Casimir bounds for a Heisenberg magnet on an infinite chain of corner-sharing tetrahedra

Site i has spin sᵢ and spin vector Sᵢ (ħ = 1). H is the sum of h over all shifts of the site numbers by multiples of 3. Enclose the ground-state energy per cell, e₀, for
  (a) h = 2S₁·S₂ + 2S₁·S₃ + S₁·S₄ + S₂·S₃ + S₂·S₄ + S₃·S₄, with all spins 1/2
  (b) h = 3S₁·S₂ + 3S₁·S₃ + S₁·S₄ + 3S₂·S₃ + 3S₂·S₄ + 3S₃·S₄, with spin 1/2 on site 1; 1 on sites 2 and 3
  (c) h = 3S₁·S₂ + 3S₁·S₃ + 3S₁·S₄ + 2S₂·S₃ + 3S₂·S₄ + 3S₃·S₄, with all spins 3/2

Bounds are rounded outwards (lower ones down, upper ones up). Percentages come from the rounded numbers as printed.

(a) Giving each term its own lowest eigenvalue, e₀ ≥ −6. Larger blocks can do better, and the addition of angular momenta solves some of them. Translates of a term count as the same term.

If the spins of two groups of sites add up to p ≥ q, the scalar product of their spin vectors is at least −q(p + 1). Allowing stars (a site with some of its neighbours), write h as the sum of the left sides in
  (1/2)S₁·(S₂ + S₃) ≥ −(1/2)·(1/2)·2 = −1/2
  (1/2)S₄·(S₂ + S₃ + S₅ + S₆) ≥ −(1/2)·(1/2)·3 = −3/4
  (1/2)S₄·(S₁ + S₂ + S₃ + S₅ + S₆ + S₇) ≥ −(1/2)·(1/2)·4 = −1
  (1/2)S₂·(S₁ + S₃) ≥ −1/2
  (1/2)S₃·(S₁ + S₂) ≥ −1/2
The shared terms add up: 1/2 + 1/2 + 1/2 + 1/2 = 2 for S₁·S₂, S₁·S₃; 1/2 + 1/2 = 1 for S₂·S₄, S₃·S₄, S₂·S₃; (1/2)·2 = 1 for S₁·S₄. So e₀ ≥ −13/4 = −3.25.

Over all pairs of a group with total spin S, Σ Sᵢ·Sⱼ = [S(S+1) − Σ sᵢ(sᵢ+1)]/2. Allowing fully connected groups, write h as the sum of the left sides in
  (1/2)S₄·(S₂ + S₃ + S₅ + S₆) ≥ −3/4
  S₁·S₂ + S₁·S₃ + S₂·S₃ ≥ (3/4 − 3·(3/4))/2 = −3/4
  (1/2)[S₁·S₂ + S₁·S₄ + S₂·S₄] ≥ (1/2)(3/4 − 3·(3/4))/2 = −3/8
  (1/2)[S₁·S₃ + S₁·S₄ + S₃·S₄] ≥ −3/8
Here 1/2 + 1/2 = 1 for S₂·S₄, S₃·S₄, S₁·S₄; 1/2 + 1 + 1/2 = 2 for S₁·S₂, S₁·S₃. So e₀ ≥ −9/4 = −2.25. Allowing bipartite blocks (two groups with every bond between them) gains nothing.

For an upper bound, take the state, repeated every three sites, with
  S₂ + S₃ (spin 1) and S₁ coupled to spin 1/2 up, with scalar product −1 and ⟨S₁ᶻ⟩ = −1/6, ⟨S₂ᶻ⟩ = ⟨S₃ᶻ⟩ = 1/3
In a group of sites at its largest spin p, Sᵢ acts as sᵢ/p times the group's spin, and an inner bond gives sᵢsⱼ. The moments follow from a rule: if spins p and q are coupled to total spin S with Sᶻ = S, the first has the mean z component [S(S+1) + p(p+1) − q(q+1)]/(2S + 2). A bond between separate factors of the state gives ⟨Sᵢᶻ⟩⟨Sⱼᶻ⟩. This gives ⟨h⟩ = 2·(−1/2) + 2·(−1/2) + (−1/6)·(−1/6) + 1/4 + (1/3)·(−1/6) + (1/3)·(−1/6) = −11/6 ≤ −1.8333.

Hence −2.25 ≤ e₀ ≤ −1.8333, a gap of 23% of the trial energy's depth below the spectrum's mean (at 0). A ring of 12 sites gives −1.919 (uncertified).

(b) Term by term, e₀ ≥ −75/4.

Allowing stars, write h as the sum of the left sides in
  S₄·(S₂ + S₃ + S₅ + S₆) ≥ −(1/2)·5 = −5/2
  (1/2)S₄·(S₁ + S₂ + S₃ + S₅ + S₆ + S₇) ≥ −(1/2)·(1/2)·6 = −3/2
  (3/2)S₂·(S₁ + S₃ + S₄) ≥ −(3/2)·1·3 = −9/2
  (3/2)S₃·(S₁ + S₂ + S₄) ≥ −9/2
Here 1 + 1/2 + 3/2 = 3 for S₂·S₄, S₃·S₄, S₁·S₂, S₁·S₃; (1/2)·2 = 1 for S₁·S₄; 3/2 + 3/2 = 3 for S₂·S₃. So e₀ ≥ −13.

Allowing fully connected groups, write h as the sum of the left sides in
  2(−S₁·S₄) ≥ −1/2
  3[S₁·S₂ + S₁·S₃ + S₁·S₄ + S₂·S₃ + S₂·S₄ + S₃·S₄] ≥ 3(0 − 2·(3/4) − 2·2)/2 = −33/4
Here −2 + 3 = 1 for S₁·S₄. So e₀ ≥ −35/4 = −8.75. Allowing bipartite blocks gains nothing.

For an upper bound, take the state, repeated every six sites, with
  S₁ + S₂ (spin 3/2) and S₃ + S₄ (spin 3/2) coupled to spin 0, with scalar product −15/4
  the singlet S₅·S₆ = −2
Two cells give e₀ ≤ [3·(1/2) + 3·(−5/6) − 5/12 + 3·(−5/3) + 3·(−5/6) + 3·(1/2) + 3·(−2)]/2 = −161/24 ≤ −6.7083.

Hence −8.75 ≤ e₀ ≤ −6.7083, a gap of 30% of the trial energy's depth below the spectrum's mean (at 0). A ring of 9 sites gives −7.226.

(c) Term by term, e₀ ≥ −255/4.

Allowing stars, write h as the sum of the left sides in
  (1/2)S₄·(S₂ + S₃ + S₅ + S₆) ≥ −(1/2)·(3/2)·7 = −21/4
  (3/2)S₄·(S₁ + S₂ + S₃ + S₅ + S₆ + S₇) ≥ −(3/2)·(3/2)·10 = −45/2
  S₂·(S₁ + S₃ + S₄) ≥ −(3/2)·(11/2) = −33/4
  S₃·(S₁ + S₂ + S₄) ≥ −33/4
Here 1/2 + 3/2 + 1 = 3 for S₂·S₄, S₃·S₄, S₁·S₂, S₁·S₃; (3/2)·2 = 3 for S₁·S₄; 1 + 1 = 2 for S₂·S₃. So e₀ ≥ −177/4 = −44.25.

Allowing fully connected groups, write h as the sum of the left sides in
  −S₂·S₃ ≥ −9/4
  3[S₁·S₂ + S₁·S₃ + S₁·S₄ + S₂·S₃ + S₂·S₄ + S₃·S₄] ≥ 3(0 − 4·(15/4))/2 = −45/2
Here −1 + 3 = 2 for S₂·S₃. So e₀ ≥ −99/4 = −24.75. Allowing bipartite blocks gains nothing.

For an upper bound, take the state, repeated every three sites, with
  S₂ + S₆ (spin 3) and S₄ coupled to spin 3/2 up, with scalar product −6 and ⟨S₂ᶻ⟩ = ⟨S₆ᶻ⟩ = 6/5, ⟨S₄ᶻ⟩ = −9/10
This gives ⟨h⟩ = 3·(−9/10)·(6/5) + 3·(−3) + 3·(−9/10)·(−9/10) + 2·(6/5)·(6/5) + 3·(−3) + 3·(6/5)·(−9/10) = −19.17.

Hence −24.75 ≤ e₀ ≤ −19.17, a gap of 29% of the trial energy's depth below the spectrum's mean (at 0).